Spectral gap of a quantum graph with twelve vertices and 19 wires

The wires are AL, BD, DF, DH, IJ of length 1; AB, AC, BG, CE, DK, EJ, FG, IK of length 2; CK, EG, FH, FI, GJ, HI of length 3. The Hamiltonian is −d²/dx², with ψ continuous and outgoing slopes that add up to zero at each vertex, so λ₁ = 0. Bound the gap λ₂. How far does it fall when a wire is cut at its midpoint?

Bounds are rounded outwards (lower ones down, upper ones up). Percentages and ratios come from the printed bounds.

Cutting AL disconnects the graph, so rearrangement compares it only with an interval of the same length 39 (Nicaise): λ₂ ≥ π²/1521 ≥ 0.00648.

From above, take ψ linear on each wire, with A = 10, B = 1, C = 9, D = −3, E = 4, F = −5, G = −1, H = −6, I = −4, J = −1, K = 0, L = 11.

wire | ℓ | ∫ψ′² | ∫ψ | ∫ψ²
AB | 2 | 81/2 | 11 | 74
AC | 2 | 1/2 | 19 | 542/3
AL | 1 | 1 | 21/2 | 331/3
BD | 1 | 16 | −1 | 7/3
BG | 2 | 2 | 0 | 2/3
CE | 2 | 25/2 | 13 | 266/3
CK | 3 | 27 | 27/2 | 81
DF | 1 | 4 | −4 | 49/3
DH | 1 | 9 | −9/2 | 21
DK | 2 | 9/2 | −3 | 6
EG | 3 | 25/3 | 9/2 | 13
EJ | 2 | 25/2 | 3 | 26/3
FG | 2 | 8 | −6 | 62/3
FH | 3 | 1/3 | −33/2 | 91
FI | 3 | 1/3 | −27/2 | 61
GJ | 3 | 0 | −3 | 3
HI | 3 | 4/3 | −15 | 76
IJ | 1 | 9 | −5/2 | 7
IK | 2 | 8 | −4 | 32/3
all | 39 | 989/6 | 3/2 | 872

With its mean removed, λ₂ ≤ (989/6)/(872 − (3/2)²/39) = 25714/136023 ≤ 0.1891.

On all such functions, ∫ψ′² − 0.18∫ψ² has the diagonal (1.7, 1.7, 0.9133, 3.2, 0.9133, 1.627, 1.067, 1.247, 1.627, 1.473, 0.9133, 0.94) and the off-diagonals −1.03 for ℓ = 1, −0.56 for ℓ = 2 and −0.4233 for ℓ = 3. Of its pivots 1.70, 1.52, 0.706, 2.48, 0.465, 1.19, −0.224, 2.75, 1.79, 1.38, 0.913, 0.050, one is negative, so these functions' gap exceeds 0.18. The rest of a general ψ vanishes at the vertices, adds its energy without a cross term, and costs at least π²/9. By Cauchy–Schwarz, 1/λ₂ ≤ 1/0.18 + 9/π², so λ₂ ≥ 0.1546. Dividing the wires into equal elements, the same two arguments give:

length | nodes | lower | upper | width/upper | time
1 | 32 | 0.1733 | 0.1765 | 1.8% | 2 ms
1/2 | 71 | 0.17374 | 0.17452 | 0.45% | 4 ms
1/4 | 149 | 0.17385 | 0.17405 | 0.11% | 20 ms
1/8 | 305 | 0.173877 | 0.173926 | 0.028% | 90 ms

On a wire of length ℓ, a solution of energy k² is fixed by its end values, which allows an exact count. The number of levels below k² is Σ⌊kℓ/π⌋ plus the number of negative Gaussian pivots of the vertex matrix with diagonal Σ cot kℓ and off-diagonals −1/sin kℓ.

Here every kℓ is below π, so only the pivots count.

k | pivots, A to L | count
0.41699 | 4.07, 3.62, 1.64, 5.94, 1.03, 2.79, −0.926, 4.30, 3.93, 2.95, 2.02, 0.00011 | 1
0.417 | 4.07, 3.62, 1.64, 5.94, 1.03, 2.79, −0.926, 4.30, 3.93, 2.95, 2.02, −6.1×10⁻⁵ | 2

The count alone gives 0.1738806 ≤ λ₂ ≤ 0.1738890, and its lower bound is 27 times the first one.

A cut only removes a constraint, so it cannot raise λ₂. The same count is repeated for each wire that lies on a loop.

cut | trial ψ at its vertices | new λ₂ ≥ | new λ₂ ≤ | change of midpoint
AB | 10, 1 | 0.081042 | 0.081043 | −53%
CK | 9, 0 | 0.10956 | 0.10957 | −37%
CE | 9, 4 | 0.10337 | 0.10338 | −41%
EG | 4, −1 | 0.13946 | 0.13947 | −20%
EJ | 4, −1 | 0.12513 | 0.12514 | −28%
BD | 1, −3 | 0.10857 | 0.10858 | −38%
FG | −5, −1 | 0.13626 | 0.13627 | −22%
IK | −4, 0 | 0.14066 | 0.14067 | −19%
DH | −3, −6 | 0.14265 | 0.14266 | −18%
DK | −3, 0 | 0.14453 | 0.14455 | −17%
IJ | −4, −1 | 0.10554 | 0.10555 | −39%
BG | 1, −1 | 0.14999 | 0.15000 | −14%
DF | −3, −5 | 0.16072 | 0.16073 | −7.6%
HI | −6, −4 | 0.16400 | 0.16401 | −5.7%
AC | 10, 9 | 0.10898 | 0.10899 | −37%
FH | −5, −6 | 0.17318 | 0.17319 | −0.40%
FI | −5, −4 | 0.17134 | 0.17135 | −1.5%
GJ | −1, −1 | 0.17344 | 0.17345 | −0.25%

Among these, the largest fall is 53%, for AB.